Self-gravitating matter in 3D: 16 fermions (9 up, 7 down)

In the 3D continuum, with ħ = G = m = 1, 16 fermions (9 up, 7 down) have H = Σ pᵢ²/2 − Σ 1/rᵢⱼ, with 120 pairs. Bound the lowest energy E at zero total momentum.

Final and intermediate bounds are rounded outwards (lower ones down, upper ones up). Gaps come from the printed bounds.

1. Pairs. Since Σ pᵢ² = Σ (pᵢ − pⱼ)²/16, H is 1/8 of a sum over pairs of −∇² − 8/r, whose lowest even and odd levels are −16 and −4. Ignoring the Pauli principle, E ≥ −15·16 = −240.
The swaps of internal states sum to at least the total content (column − row) of the Young diagram with rows 9, 7, which is 36 + 14 = 50. So on average at least 85 pairs are odd in space, and E ≥ −(1/8)(35·16 + 85·4) = −112.5.

2. Each particle as a nucleus. Following Lévy-Leblond, H = Σᵢ Σⱼ (pⱼ²/30 − 1/(2rᵢⱼ)) over j ≠ i. For each i the other 15 are independent fermions with levels −15/(8n²), where n = 1, 2, 3, … has 1, 4, 9, … orbitals.
For 16 choices of i they fill the shells as 2, 8, 5, and Σ 1/n² = 2 + 8/4 + 5/9 = 41/9.
So E ≥ −(15/8)·(16·(41/9)) = −410/3 ≥ −136.7.

3. A determinant. Fill the unit oscillator's orbitals, labelled by Cartesian quanta: (0,0,0) (1,0,0) (0,1,0) (0,0,1) (2,0,0) (1,1,0) (1,0,1) (0,2,0) (0,0,2) for spin up; (0,0,0) (1,0,0) (0,1,0) (0,0,1) (2,0,0) (1,1,0) (0,2,0) for spin down. The pair distribution follows from the form factors ⟨a|e^(ik·r)|b⟩, quoted without e^(−x/2), where x = k²/2. Each mode contributes the Laguerre polynomial Lₙ(y) on the diagonal, and the squared modulus (m!/n!)y^(n−m)[Lₘ^(n−m)(y)]² between m < n quanta, with y half the square of that component of k.
Averaged over directions, the square of the diagonal form factors' sum is 256 − 704x/3 + 232x²/3 − 374x³/35 + 15x⁴/28.
Exchange removes the sum of all squared moduli, 9 + 59x²/15 − 5x³/7 + 27x⁴/140 (spin up) and 7 + 2.6x² − 8x³/21 + 32x⁴/315 (spin down).
Halving the rest, Σ⟨e^(ik·rᵢⱼ)⟩ = (120 − 352x/3 + 35.4x² − 1007x³/210 + 38x⁴/315)e^(−x). By Fourier transformation, xʲe^(−x) adds to ⟨rˢ⟩ the Gaussian's value times (−s/2)(1 − s/2)…(j − 1 − s/2).
In Σ⟨1/rᵢⱼ⟩ the powers of x count as 1, 1/2, 3/4, 15/8, … times √(2/π), which gives (120 − 176/3 + 26.55 − 1007/112 + 19/24)·√(2/π) ≥ 63.578.
No particle can lose a quantum, so the centre of mass is in its ground state, and the relative motion has the oscillator energy 22 + 45/2 = 89/2, half of it kinetic.
The best dilation gives E ≤ −63.578²/89 ≤ −45.4. Jensen's inequality with Σ⟨rᵢⱼ²⟩ = 712 would have given only −120³/(712·89) ≤ −27.2.

Result: −112.5 ≤ E ≤ −45.4. Relative to the trial state's total binding, 45.4, the gaps are 429% (pairs), 148% (even and odd pairs) and 201% (Lévy-Leblond). As bosons in one Gaussian, the 16 would reach −(120·√(2/π))²/45 ≤ −203.7, so the Pauli principle costs at least 91.2.

Second case. With ħ = G = m = 1, 16 fermions (8 up, 8 down) have H = Σ pᵢ²/2 − Σ 1/rᵢⱼ, with 120 pairs.

1. Pairs. Since Σ pᵢ² = Σ (pᵢ − pⱼ)²/16, H is 1/8 of a sum over pairs of −∇² − 8/r, whose lowest even and odd levels are −16 and −4. Ignoring the Pauli principle, E ≥ −15·16 = −240.
The swaps of internal states sum to at least the total content (column − row) of the Young diagram with rows 8, 8, which is 28 + 20 = 48. So on average at least 84 pairs are odd in space, and E ≥ −(1/8)(36·16 + 84·4) = −114.

2. Each particle as a nucleus. As in the last case.

3. A determinant. Fill the unit oscillator's orbitals, labelled by Cartesian quanta: (0,0,0) (1,0,0) (0,1,0) (0,0,1) (2,0,0) (1,1,0) (1,0,1) (0,2,0) for both spins.
Averaged over directions, the square of the diagonal form factors' sum is 256 − 704x/3 + 77.6x² − 376x³/35 + 172x⁴/315.
Exchange removes the sum of all squared moduli, 8 + 49x²/15 − 18x³/35 + 43x⁴/315 (each spin).
Halving the rest, Σ⟨e^(ik·rᵢⱼ)⟩ = (120 − 352x/3 + 533x²/15 − 34x³/7 + 43x⁴/315)e^(−x).
In Σ⟨1/rᵢⱼ⟩ the powers of x count as 1, 1/2, 3/4, 15/8, … times √(2/π), which gives (120 − 176/3 + 26.65 − 255/28 + 43/48)·√(2/π) ≥ 63.648.
No particle can lose a quantum, so the centre of mass is in its ground state, and the relative motion has the oscillator energy 22 + 45/2 = 89/2, half of it kinetic.
The best dilation gives E ≤ −63.648²/89 ≤ −45.5. Jensen's inequality with Σ⟨rᵢⱼ²⟩ = 712 would have given only −120³/(712·89) ≤ −27.2.

Result: −114 ≤ E ≤ −45.5. Relative to the trial state's total binding, 45.5, the gaps are 427% (pairs), 151% (even and odd pairs) and 200% (Lévy-Leblond). As bosons in one Gaussian, the 16 would reach −(120·√(2/π))²/45 ≤ −203.7, so the Pauli principle costs at least 89.7.

Third case. With ħ = G = m = 1, 16 fermions with 6, 5 and 5 in three internal states have H = Σ pᵢ²/2 − Σ 1/rᵢⱼ, with 120 pairs.

1. Pairs. Since Σ pᵢ² = Σ (pᵢ − pⱼ)²/16, H is 1/8 of a sum over pairs of −∇² − 8/r, whose lowest even and odd levels are −16 and −4. Ignoring the Pauli principle, E ≥ −15·16 = −240.
The swaps of internal states sum to at least the total content (column − row) of the Young diagram with rows 6, 5, 5, which is 15 + 5 + 0 = 20. So on average at least 70 pairs are odd in space, and E ≥ −(1/8)(50·16 + 70·4) = −135.

2. Each particle as a nucleus. Following Lévy-Leblond, H = Σᵢ Σⱼ (pⱼ²/30 − 1/(2rᵢⱼ)) over j ≠ i. For each i the other 15 are independent fermions with levels −15/(8n²), where n = 1, 2, 3, … has 1, 4, 9, … orbitals.
For six choices of i they fill the shells as 3, 12, and Σ 1/n² = 3 + 12/4 = 6.
For ten choices of i they fill the shells as 3, 11, 1, and Σ 1/n² = 3 + 11/4 + 1/9 = 211/36.
So E ≥ −(15/8)·(6·6 + 10·(211/36)) = −8515/48 ≥ −177.4.

3. A determinant. Fill the unit oscillator's orbitals, labelled by Cartesian quanta: (0,0,0) (1,0,0) (0,1,0) (0,0,1) (2,0,0) (0,2,0) for one internal state; (0,0,0) (1,0,0) (0,1,0) (0,0,1) (2,0,0) for two internal states.
Averaged over directions, the square of the diagonal form factors' sum is 256 − 544x/3 + 47.4x² − 5.6x³ + 92x⁴/315.
Exchange removes the sum of all squared moduli, 6 + 1.8x² − 6x³/35 + 19x⁴/315 (one internal state) and 5 + 1.4x² − 3x³/35 + x⁴/36 (each of two internal states).
Halving the rest, Σ⟨e^(ik·rᵢⱼ)⟩ = (120 − 272x/3 + 21.4x² − 92x³/35 + 37x⁴/420)e^(−x).
In Σ⟨1/rᵢⱼ⟩ the powers of x count as 1, 1/2, 3/4, 15/8, … times √(2/π), which gives (120 − 136/3 + 16.05 − 69/14 + 37/64)·√(2/π) ≥ 68.910.
No particle can lose a quantum, so the centre of mass is in its ground state, and the relative motion has the oscillator energy 17 + 45/2 = 79/2, half of it kinetic.
The best dilation gives E ≤ −68.910²/79 ≤ −60.1. Jensen's inequality with Σ⟨rᵢⱼ²⟩ = 632 would have given only −120³/(632·79) ≤ −34.6.

Result: −135 ≤ E ≤ −60.1. Relative to the trial state's total binding, 60.1, the gaps are 299% (pairs), 125% (even and odd pairs) and 195% (Lévy-Leblond). As bosons in one Gaussian, the 16 would reach −(120·√(2/π))²/45 ≤ −203.7, so the Pauli principle costs at least 68.7.